A sum of squares for two coupled anharmonic coordinates

(a) A particle in two dimensions has H = −∇² + V with V = x²y²/4 + y⁴/4 + 2x²y + 9x² + y²/2 (ħ²/2m = 1). E₀ is its lowest energy. Enclose E₀ between a sum of squares and a Gaussian.
(b) As in (a), with V = x²y²/4 + y⁴/4 + 2x²y + 9x² + y².
(c) As in (a), with V = x²y²/4 + y⁴/4 + 2x²y + 9x² + 2y².

Bounds are rounded outwards (lower ones down, upper ones up). Gaps and percentages come from the rounded numbers as printed.

(a) For any real vector field W, H = ΣAᵢ†Aᵢ + U with Aᵢ = ∂ᵢ + Wᵢ and U = V + div W − |W|². So E₀ ≥ min U.

W = (x, y) has div W = 2 and |W|² = x² + y², so
  U = x²y²/4 + y⁴/4 + 2x²y + 8x² − y²/2 + 2
    = (1/4)(y² − 1)² + (1/4)(xy + 4x)² + 4x² + 7/4
and E₀ ≥ 7/4 = 1.75.

W = (11x/5, 4y/5) has div W = 3 and |W|² = 121x²/25 + 16y²/25, so
  U = x²y²/4 + y⁴/4 + 2x²y + 104x²/25 − 7y²/50 + 3
    = (1/4)(y² − 7/25)² + (1/4)(xy + 4x)² + 4x²/25 + 7451/2500
and E₀ ≥ 7451/2500 > 2.98.

Upper bound. Let ψ² be Gaussian with variances (α, β) and mean (0, y₀), so that its kinetic energy is 1/(4α) + 1/(4β). Here ⟨V⟩ = y₀²α/4 + αβ/4 + y₀⁴/4 + 3y₀²β/2 + 3β²/4 + 2y₀α + 9α + y₀²/2 + β/2. With α = 1/6, β = 1/2 and y₀ = −1/6, E₀ ≤ (3/2 + 1/2) + (19/864 + 1081/5184 − 1/18 + 3/2 + 19/72) = 20419/5184 < 3.94.

So 2.98 ≤ E₀ ≤ 3.94, a gap of 25% of the zero-point energy. Numerically (uncertified) E₀ ≈ 3.915. On the same scale the lower bounds 1.75 and 2.98 miss it by 55% and 24%, and the upper by 0.64%.

(b) W = (4x/3, 4y/3) has div W = 8/3 and |W|² = 16x²/9 + 16y²/9, so
  U = x²y²/4 + y⁴/4 + 2x²y + 65x²/9 − 7y²/9 + 8/3
    = (1/4)(y² − 14/9)² + (1/4)(xy + 4x)² + 29x²/9 + 167/81
and E₀ ≥ 167/81 > 2.06.

W = (11x/5, 11y/10) has div W = 33/10 and |W|² = 121x²/25 + 121y²/100, so
  U = x²y²/4 + y⁴/4 + 2x²y + 104x²/25 − 21y²/100 + 33/10
    = (1/4)(y² − 1/2)² + (1/4)(xy + 4x)² + 4x²/25 + y²/25 + 259/80
and E₀ ≥ 259/80 > 3.23.

Upper bound. Here ⟨V⟩ = y₀²α/4 + αβ/4 + y₀⁴/4 + 3y₀²β/2 + 3β²/4 + 2y₀α + 9α + y₀² + β. With α = 1/6, β = 1/3 and y₀ = −1/6, E₀ ≤ (3/2 + 3/4) + (13/864 + 505/5184 − 1/18 + 3/2 + 13/36) = 21607/5184 < 4.17.

So 3.23 ≤ E₀ ≤ 4.17, a gap of 23% of the zero-point energy. Numerically (uncertified) E₀ ≈ 4.135. On the same scale the lower bounds 2.06 and 3.23 miss it by 50% and 22%, and the upper by 0.85%.

(c) W = (3x/2, 3y/2) has div W = 3 and |W|² = 9x²/4 + 9y²/4, so
  U = x²y²/4 + y⁴/4 + 2x²y + 27x²/4 − y²/4 + 3
    = (1/4)(y² − 1/2)² + (1/4)(xy + 4x)² + 11x²/4 + 47/16
and E₀ ≥ 47/16 > 2.937.

W = (11x/5, 7y/5) has div W = 18/5 and |W|² = 121x²/25 + 49y²/25, so
  U = x²y²/4 + y⁴/4 + 2x²y + 104x²/25 + y²/25 + 18/5
    = (1/4)(y² + 2/25)² + (1/4)(xy + 4x)² + 4x²/25 + 2249/625
and E₀ ≥ 2249/625 > 3.598.

Upper bound. Here ⟨V⟩ = y₀²α/4 + αβ/4 + y₀⁴/4 + 3y₀²β/2 + 3β²/4 + 2y₀α + 9α + 2y₀² + 2β. With α = 1/6, β = 1/3 and y₀ = 0, E₀ ≤ (3/2 + 3/4) + (1/72 + 1/12 + 3/2 + 2/3) = 325/72 < 4.514.

So 3.598 ≤ E₀ ≤ 4.514, a gap of 20% of the zero-point energy. Numerically (uncertified) E₀ ≈ 4.4945. On the same scale the lower bounds 2.937 and 3.598 miss it by 35% and 20%, and the upper by 0.43%.